Ground-state energy of soft matter in the plane with the dome-shaped repulsion max(0, 1 − (r/1.6)²)³

Identical classical particles lie in the plane at mean density 1, with the pair energy v(r) = max(0, 1 − (r/1.6)²)³. They may coincide. Bound e₀, the infimum of the energy per particle e over all periodic configurations, with any cell and any number of particles in it.

Bounds are rounded outwards (lower ones down, upper ones up). Unless stated otherwise, gaps come from the printed bounds.

Poisson summation gives, for any smooth and rapidly falling radial h,
e = [ĥ(0) − h(0)]/2 + ½ Σ n (v − h)(r) + ½ Σ m ĥ(k),
where n is the mean number of partners at distance r, m ≥ 0 is the Bragg intensity at |k| > 0 (1 for each reciprocal vector of a lattice), and transforms use exp(−2πik·x). The first term is Cohn and Kumar's bound if h ≤ v and ĥ ≥ 0. Numerically v̂(0) = 2.011, and v̂ dips to −0.032 at k = 0.88, so h = v isn't allowed. The triangular crystal has its first Bragg shell at 1.075, and putting that at the dip would take (1.075/0.88)² = 1.5 particles per site.

The best trial crystal from a wider scan, and four of its rivals, with each pair on a site costing v(0) = 1. Both v and e use the unrounded r, and e covers all shells, with the tail bounded.
crystal | per site | first three r (n) on other sites | v(r) | e, at most
square | 1 | 1 (4), 1.414 (4), 2 (4) | 0.226, 0.0105, 0 | 0.4736
triangular | 1 | 1.075 (6), 1.861 (6), 2.149 (6) | 0.165, 0, 0 | 0.4963
triangular | 2 | 1.52 (12), 2.632 (12), 3.039 (12) | 0.000938, 0, 0 | 0.506
honeycomb | 1 | 0.877 (3), 1.52 (6), 1.755 (3) | 0.342, 0.000938, 0 | 0.516
square | 2 | 1.414 (8), 2 (8), 2.828 (8) | 0.0105, 0, 0 | 0.542
Thick alternating slabs of two crystals do better: triangular with 2 per site (volume 0.86 per particle, e ≤ 0.56761) and triangular with 1 per site (volume 1.22 per particle, e ≤ 0.27286). The lever rule gives them 11/18 and 7/18 of the particles, so e₀ ≤ 0.4530.

A certificate of degree 3. With x = 0.6πr² and y = πk²/0.6, the transform takes x, x², x³ times e⁻ˣ to 1 − y, 2 − 4y + y², 6 − 18y + 9y² − y³ times 0.6^(−1) e⁻ʸ. So
h = (0.999 + 0.159x + 0.114x² − 0.0533x³) e⁻ˣ has
ĥ = 0.6^(−1) (1.0662 + 0.3444y − 0.3657y² + 0.0533y³) e⁻ʸ.
Interval arithmetic proves h ≤ v and ĥ ≥ 0. It's nearly tight at r = 0 (v = 1.000, h = 0.9990), r = 1.33 (v = 0.02951, h = 0.02925) and k = 0.88 (ĥ = 9.8×10⁻⁵). With ĥ(0) = 1.7770 it gives e₀ ≥ 0.389.

Higher degrees, verified in the same way, with the best of five widths. Gaps are relative to the upper bound. The shells (uncertified) are the first with a weight over 0.001 in the relaxed optimum, the cheapest n, m ≥ 0 that obey Poisson's formula to that degree. No configuration need have them.
degree | x/πr² | r (n) | k (m) | lower bound | gap | seconds (for that width)
3 | 0.6 | 0 (0.51), 1.332 (9.51) | 0.885 (6.34) | 0.3908 | 14% | 0.09
7 | 0.6 | 0 (0.54), 1.333 (9.26), 2.384 (14.6) | 0.868 (6.03), 1.556 (9.75) | 0.4005 | 12% | 0.1
15 | 0.6 | 0 (0.54), 1.332 (9.22), 2.311 (9.41) | 0.867 (6), 1.503 (6.14) | 0.4015 | 11% | 0.2
27 | 1.2 | 0 (0.54), 1.332 (9.22), 2.308 (9.22) | 0.867 (6), 1.501 (6) | 0.4015 | 11% | 0.6
Degree 41 gave no better verified bound. So 0.4015 ≤ e₀ ≤ 0.4530.

The gap, from unrounded values, shell by shell in the best trial state (within a slab, m is multiplied by its density):
crystal, per site | shell | n or m | share of gap
triangular, 2 | r = 0 | 1 | under 0.1%
triangular, 2 | r = 1.409 | 12 | 8.8%
triangular, 2 | k = 0.819 | 6.98 | 12.5%
triangular, 2 | k = 1.419 | 6.98 | 1.0%
triangular, 1 | r = 1.187 | 6 | 11.0%
triangular, 1 | r = 2.056 | 6 | 2.8%
triangular, 1 | k = 0.973 | 4.92 | 11.5%
triangular, 1 | k = 1.685 | 4.92 | under 0.1%
The density difference between the slabs, which is intensity near k = 0, supplies 51.5%. Farther shells supply 0.9%.

The last h also proves e₀ ≥ 0.9015ρ − 0.5 at every density ρ. If no two particles are closer than r₀, h ≤ v is only needed beyond it, and degree 41 gives e ≥ 0.4175 for r₀ = 0.3, e ≥ 0.4359 for r₀ = 0.5 and e ≥ 0.4443 for r₀ = 0.7. That isn't enough to prove that particles must cluster.

The relaxed optimum ignores that particles are indivisible. Its shells, unrounded, give the count X in a random disc of area 1.5 the variance 0.168, but an integer with that mean has at least 0.25. Averaging (X − 1)(X − 2) ≥ 0 gives Yamada's condition Σ n γ(r) ≥ 1, where γ is the overlap of two such windows, which ends at r = 1.382. So h + λγ ≤ v adds 0.5λ to the bound. With λ ≈ 0.20 and a new h of degree 27, 0.4078 ≤ e₀ ≤ 0.4530, which closes 12% of the gap. The first shells move to r (n) = 0 (0.6), 1.301 (4.13), 1.415 (5.62), 2.394 (11.4).